Effective mass along ∇y from the ground state's density, in a base-centred orthorhombic lattice with space group Aea2

In the infinite continuum, H = −∇² + (∇²√ρ)/√ρ has ground state √ρ, where

ρ = 1 − 0.2 C₁ + 0.25 C₂ + 0.8 C₃
C₁ = sin 2z
C₂ = cos x cos y cos z
C₃ = sin 2x sin y cos z

The coordinates are the phases of the reciprocal basis vectors, in which ∇² = ∂x² + 1.5∂y² + 0.5∂z². For small k along ∇y the lowest band is φ|k|². Bound φ = m/m*, which is also a mean-field condensate's superfluid fraction at this density.

Bounds and percentage ranges are rounded outwards (lower limits down, upper ones up). Percentages come from the printed numbers.

For periodic u, the state √ρ exp(iκ(y + u)) has energy κ²J, where J = ⟨ρ|∇(y + u)|²⟩ is a mean over the cell. The best u is exact to order κ², so φ = min J/1.5. Subdividing the cell proves 0.1 ≤ ρ ≤ 1.9, so φ ≥ 0.1. By Cauchy–Schwarz, any conserved current also gives a lower bound. A uniform one gives φ ≥ 1/⟨1/ρ⟩ ≥ 0.84, and straight streamlines (Leggett) the mean of each line's harmonic mean, φ ≥ 0.89. At fixed y, ρ averages to 1, so no u(y) improves on φ ≤ 1.

Any u has a residual r = ∇·ρ∇(y + u), and correcting it would lower J by exactly ⟨r (−∇·ρ∇)⁻¹ r⟩. Replacing ρ there by its extremes puts the minimum between J − R/0.1 and J − R/1.9, where R = ⟨r (−∇²)⁻¹ r⟩. These 20 waves are needed, with −∇²f = tf:

wave | t | mean square
f₁ = cos x sin y cos z | 3 | 1/8
f₂ = sin 2x cos y cos z | 6 | 1/8
f₃ = sin x | 1 | 1/2
f₄ = cos x sin y sin z | 3 | 1/8
f₅ = sin x cos 2z | 3 | 1/4
f₆ = sin 2x cos y sin z | 6 | 1/8
f₇ = sin 2y | 6 | 1/2
f₈ = sin x cos 2y | 7 | 1/4
f₉ = cos x sin y sin 3z | 7 | 1/8
f₁₀ = sin 2y cos 2z | 8 | 1/4
f₁₁ = sin 3x | 9 | 1/2
f₁₂ = sin x cos 2y cos 2z | 9 | 1/8
f₁₃ = cos 2x sin 2y | 10 | 1/4
f₁₄ = sin 2x cos y sin 3z | 10 | 1/8
f₁₅ = sin 3x cos 2z | 11 | 1/4
f₁₆ = cos 2x sin 2y cos 2z | 12 | 1/8
f₁₇ = sin 3x cos 2y | 15 | 1/4
f₁₈ = sin 3x cos 2y cos 2z | 17 | 1/8
f₁₉ = cos 4x sin 2y | 22 | 1/4
f₂₀ = cos 4x sin 2y cos 2z | 24 | 1/8

∇y·∇C₁ = 0, ∇y·∇C₂ = −1.5 f₁ and ∇y·∇C₃ = 1.5 f₂. So u = 0 has r = −0.375 f₁ + 1.2 f₂ and R = 0.375²×(1/8)/3 + 1.2²×(1/8)/6 ≈ 0.03586, giving 0.760 ≤ φ ≤ 0.988, which gains nothing from below. Next vary u in f₁ and f₂.

−∇·(C₁∇f₁) = f₄ + 2 f₉
−∇·(C₂∇f₁) = (3/8) f₇ + (1/2) f₁₀ + (5/8) f₁₃ + (3/4) f₁₆
−∇·(C₃∇f₁) = −(1/8) f₃ − (1/4) f₈ + (3/8) f₁₁ − (3/8) f₁₂ + (1/2) f₁₅ − (3/4) f₁₇ − (7/8) f₁₈
−∇·(C₁∇f₂) = (5/2) f₆ + (7/2) f₁₄
−∇·(C₂∇f₂) = (1/4) f₃ + (3/8) f₅ + (5/8) f₈ + (3/4) f₁₁ + (3/4) f₁₂ + (7/8) f₁₅ + (9/8) f₁₇ + (5/4) f₁₈
−∇·(C₃∇f₂) = (3/8) f₇ + (1/2) f₁₀ − (11/8) f₁₉ − (3/2) f₂₀

With coefficients c₁ and c₂, J = 1.5 + 0.09375 c₁ − 0.3 c₂ + 0.375 c₁² + 0.75 c₂². Near its minimum, u = −0.12 f₁ + 0.2 f₂ has J ≈ 1.4642 and
r = −0.015 f₁ − 0.0245 f₃ − 0.024 f₄ − 0.01875 f₅ + 0.1 f₆ − 0.04875 f₇ − 0.05525 f₈ − 0.048 f₉ − 0.065 f₁₀ − 0.0015 f₁₁ − 0.0735 f₁₂ + 0.01875 f₁₃ + 0.14 f₁₄ + 0.00425 f₁₅ + 0.0225 f₁₆ − 0.12825 f₁₇ − 0.1465 f₁₈ + 0.22 f₁₉ + 0.24 f₂₀.
Then R ≈ 0.00267 (its largest parts being 21% from f₁₉, 11% from f₃ and 11% from f₂₀), so 0.958 ≤ φ ≤ 0.976. The best u has the symmetry of ∇y·∇ρ, and all such waves up to a cutoff give:

symmetrized waves in u | J/1.5 ≤ | φ ≥ | φ ≤ | width/(1 − φ) | time
8 with t ≤ 6 | 0.976 | 0.961 | 0.975 | 53% | 1 ms
18 with t ≤ 9 | 0.976 | 0.963 | 0.975 | 46% | 1 ms
42 with t ≤ 17 | 0.9748 | 0.9677 | 0.9744 | 26% | 2 ms
93 with t ≤ 28 | 0.97393 | 0.97288 | 0.97388 | 3.8% | 3 ms
207 with t ≤ 50 | 0.97381 | 0.97357 | 0.97379 | 0.84% | 5 ms
433 with t ≤ 79 | 0.973772 | 0.973718 | 0.973769 | 0.19% | 14 ms

So 1.026937 ≤ m*/m ≤ 1.026992. The table's percentages take 1 − φ as 0.026231. Second order in ρ − 1 gives 1 − 0.03586/1.5, which is provably too high, by 8.8% to 9.1% of 1 − φ. Along ∇x, φ lies in [0.9367, 0.9372], so that direction is heavier. Along ∇z, φ lies in [0.9704, 0.9705], so that direction is heavier.

Changing the modulation gives:

ρ | second order | certified φ
1 − 0.1 C₁ + 0.125 C₂ + 0.4 C₃ | 0.9940 | [0.9939, 0.9940]
1 + 0.25 C₂ + 0.8 C₃ | 0.9761 | [0.9743, 0.9744]
1 − 0.2 C₁ + 0.8 C₃ | 0.9800 | [0.9784, 0.9785]
1 − 0.2 C₁ + 0.25 C₂ | 0.9961 | [0.9960, 0.9961]